Handy–Bessis bounds for the potential −1/r + r⁴ (four dimensions, ℓ = 0)

A particle in four dimensions has H = p² + V(r), with V = −1/r + r⁴ and ħ = 2m = 1. Its angular momentum is ℓ = 0. Bound the lowest level of this sector, E₀.

Bounds, including derived ones, are rounded outwards (lower ones down, upper ones up). Widths and widening factors come from the printed numbers.

The reduced radial function u obeys −u″ + Uu = Eu, with U = 0.75r⁻² − r⁻¹ + r⁴, and vanishes at the origin like r^(3/2). The lowest state has no node, so μₜ = ∫rᵗ Gu dr, with G = r^(3/2), are the moments of a positive measure. For a test function Gh, (H − E)Gh = GR with
  R = −h″ − 3r⁻¹h′ + (r⁴ − r⁻¹ − E)h.
At E = E₀, ∫GRu dr = 0. Taking h = rᵗ gives
  μₜ₊₄ − Eμₜ − μₜ₋₁ − t(t + 2)μₜ₋₂ = 0
With μ₀ = 1, in terms of E, μ₁, μ₋₁, μ₂ and μ₃,
  μ₄ = E + μ₋₁
  μ₅ = 1 + Eμ₁ + 3μ₋₁
  μ₆ = 8 + μ₁ + Eμ₂
  μ₇ = 15μ₁ + μ₂ + Eμ₃

Their Hankel matrix must be positive, also when weighted by r⁻¹. For instance,
  μ₂μ₄ − μ₃² = Eμ₂ + μ₂μ₋₁ − μ₃² ≥ 0
  μ₃μ₅ − μ₄² = −E² + μ₃ − 2Eμ₋₁ + Eμ₁μ₃ + 3μ₃μ₋₁ − μ₋₁² ≥ 0
Where that fails, some h has R > 0, which the integral above forbids at E₀. At E = 3,
  h = r² − 4r + 4.2
  h′ = 2r − 4
  h″ = 2
  R = r⁶ − 4r⁵ + 4.2r⁴ − 3r² + 11r − 16.6 + 7.8r⁻¹
R is positive for r > 0, with minimum 0.30 at r ≈ 1.87. As h > 0 too, the local energy E + R/h exceeds E, and E₀ > 3 (Barta).
At E = 4.6,
  h = r⁴ − 5.6r³ + 9r² − 7.15
  h′ = 4r³ − 16.8r² + 18r
  h″ = 12r² − 33.6r + 18
  R = r⁸ − 5.6r⁷ + 9r⁶ − 11.75r⁴ + 24.76r³ − 59.8r² + 75r − 39.11 + 7.15r⁻¹
R is positive for r > 0, with minimum 0.083 at r ≈ 1.39. Here h changes sign at r ≈ 1.94. Kept only where h < 0, so that hR < 0, the test function is a trial state of energy below E, so E₀ < 4.6.
The table has the best bounds found as more moments are used, each with an exactly checked h. Diagonalization guides the search for E. The interval's width is relative to the first excitation energy in this sector, E₁ − E₀ ≈ 8.40.

moments up to | matrix size | E₀ | width | seconds
r⁴ | 3 | none | — | 0.01
r⁶ | 4 | ≥ 3.3 | — | 0.02
r⁸ | 5 | [3.3, 4.51] | 0.14 | 0.02
r¹⁰ | 6 | [4.16, 4.46] | 0.036 | 0.03
r¹² | 7 | [4.169, 4.228] | 0.0070 | 0.03
r¹⁴ | 8 | [4.2116, 4.224] | 0.0015 | 0.04
r¹⁶ | 9 | [4.2128, 4.2152] | 2.9×10⁻⁴ | 0.05
r²⁰ | 11 | [4.21446, 4.214544] | 1.0×10⁻⁵ | 0.08
r²⁴ | 13 | [4.2145148, 4.2145173] | 3.0×10⁻⁷ | 0.1

With moments up to r¹⁰: leaving out the matrix weighted by r⁻¹ widens the interval to [3.4, 9.9], by a factor of 22. Any positive factor may multiply both the measure and the test function, which changes the recursion. With moments up to r¹⁰, and factors scaled to the diagonalized state's size:

factor | E₀ | width
exp(−r) | [4.06, 4.33] | 0.032
exp(−2r) | [4.08, 4.31] | 0.027
exp(−5r) | [3.84, 4.32] | 0.057
exp(−0.4r²) | [4.16, 4.233] | 0.0087
exp(−r²) | [4.2104, 4.234] | 0.0028
exp(−2r²) | [3.5, 4.48] | 0.12

With the factor exp(−r²),
  R = −h″ + (4r − 3r⁻¹)h′ + (r⁴ − 4r² + 8 − r⁻¹ − E)h
  μₜ₊₄ − 4μₜ₊₂ + [4(t + 2) − E]μₜ − μₜ₋₁ − t(t + 2)μₜ₋₂ = 0
At E = 4.04,
  h = r⁴ − 10r³ + 29r² − 19r + 47
  h′ = 4r³ − 30r² + 58r − 19
  h″ = 12r² − 60r + 58
  R = r⁸ − 10r⁷ + 25r⁶ + 21r⁵ − 49.04r⁴ − 84.6r³ + 144.84r² − 30.24r − 26.88 + 10r⁻¹
R is positive for r > 0, with minimum 0.56 at r ≈ 1.11. Also h > 0, so E₀ > 4.04.
At E = 4.24,
  h = r⁴ − r³ − 2.83r² + 2.4r − 10.5
  h′ = 4r³ − 3r² − 5.66r + 2.4
  h″ = 12r² − 6r − 5.66
  R = r⁸ − r⁷ − 6.83r⁶ + 6.4r⁵ + 20.58r⁴ − 26.36r³ − 14.2808r² + 36.454r − 19.24 + 3.3r⁻¹
R is positive for r > 0, with minimum 0.020 at r ≈ 1.04. Here h changes sign at r ≈ 2.46, so E₀ < 4.24.

moments up to | E₀ with this factor | width | seconds
r⁴ | none | — | 0.01
r⁶ | [3.6, 5.2] | 0.19 | 0.02
r⁸ | [4.09, 4.234] | 0.017 | 0.03
r¹⁰ | [4.2104, 4.234] | 0.0028 | 0.03
r¹² | [4.2132, 4.2159] | 3.2×10⁻⁴ | 0.05
r¹⁴ | [4.21425, 4.21462] | 4.4×10⁻⁵ | 0.08
r¹⁶ | [4.214511, 4.214557] | 5.5×10⁻⁶ | 0.07
r²⁰ | [4.21451609, 4.21451676] | 8.0×10⁻⁸ | 0.09

E₀ is concave in the coefficient of r⁻¹ in V, with slope ⟨r⁻¹⟩. The same method gives E₀ ≥ 3.8489585 at −1.3 and E₀ ≥ 4.5745033 at −0.7. The chords to E₀ ≤ 4.21451676 at −1 put ⟨r⁻¹⟩ in [1.199, 1.219], and diagonalization gives 1.209.

Let E* be the lowest level for ℓ = 1. With test functions r^(5/2) exp(−r²) h,
  R = −h″ + (4r − 5r⁻¹)h′ + (r⁴ − 4r² + 12 − r⁻¹ − E)h
  μₜ₊₄ − 4μₜ₊₂ + [4(t + 3) − E]μₜ − μₜ₋₁ − t(t + 4)μₜ₋₂ = 0
  μ₄ = −12 + E + μ₋₁ + 4μ₂
  μ₅ = 1 − 16μ₁ + Eμ₁ + 5μ₋₁ + 4μ₃
  μ₆ = −36 + 4E + μ₁ + 4μ₋₁ − 4μ₂ + Eμ₂
At E = 7.8,
  h = r⁴ − 7r³ + 14r² − 9r + 14
  h′ = 4r³ − 21r² + 28r − 9
  h″ = 12r² − 42r + 28
  R = r⁸ − 7r⁷ + 10r⁶ + 19r⁵ − 21.8r⁴ − 78.4r³ + 89.8r² + 59.2r − 100.2 + 31r⁻¹
R is positive for r > 0, with minimum 0.36 at r ≈ 1.43. Also h > 0, so E* > 7.8.
At E = 8.1,
  h = r⁴ − 4r² + 1.5r − 16
  h′ = 4r³ − 8r + 1.5
  h″ = 12r² − 8
  R = r⁸ − 8r⁶ + 1.5r⁵ + 19.9r⁴ − 7r³ − 15.6r² + 15.85r − 15.9 + 8.5r⁻¹
R is positive for r > 0, with minimum 0.17 at r ≈ 0.933. Here h changes sign at r ≈ 2.46, so E* < 8.1.
Moments up to r²⁰ put E* in [8.00452228, 8.0045232], and E* − E₀ in [3.79000552, 3.79000711].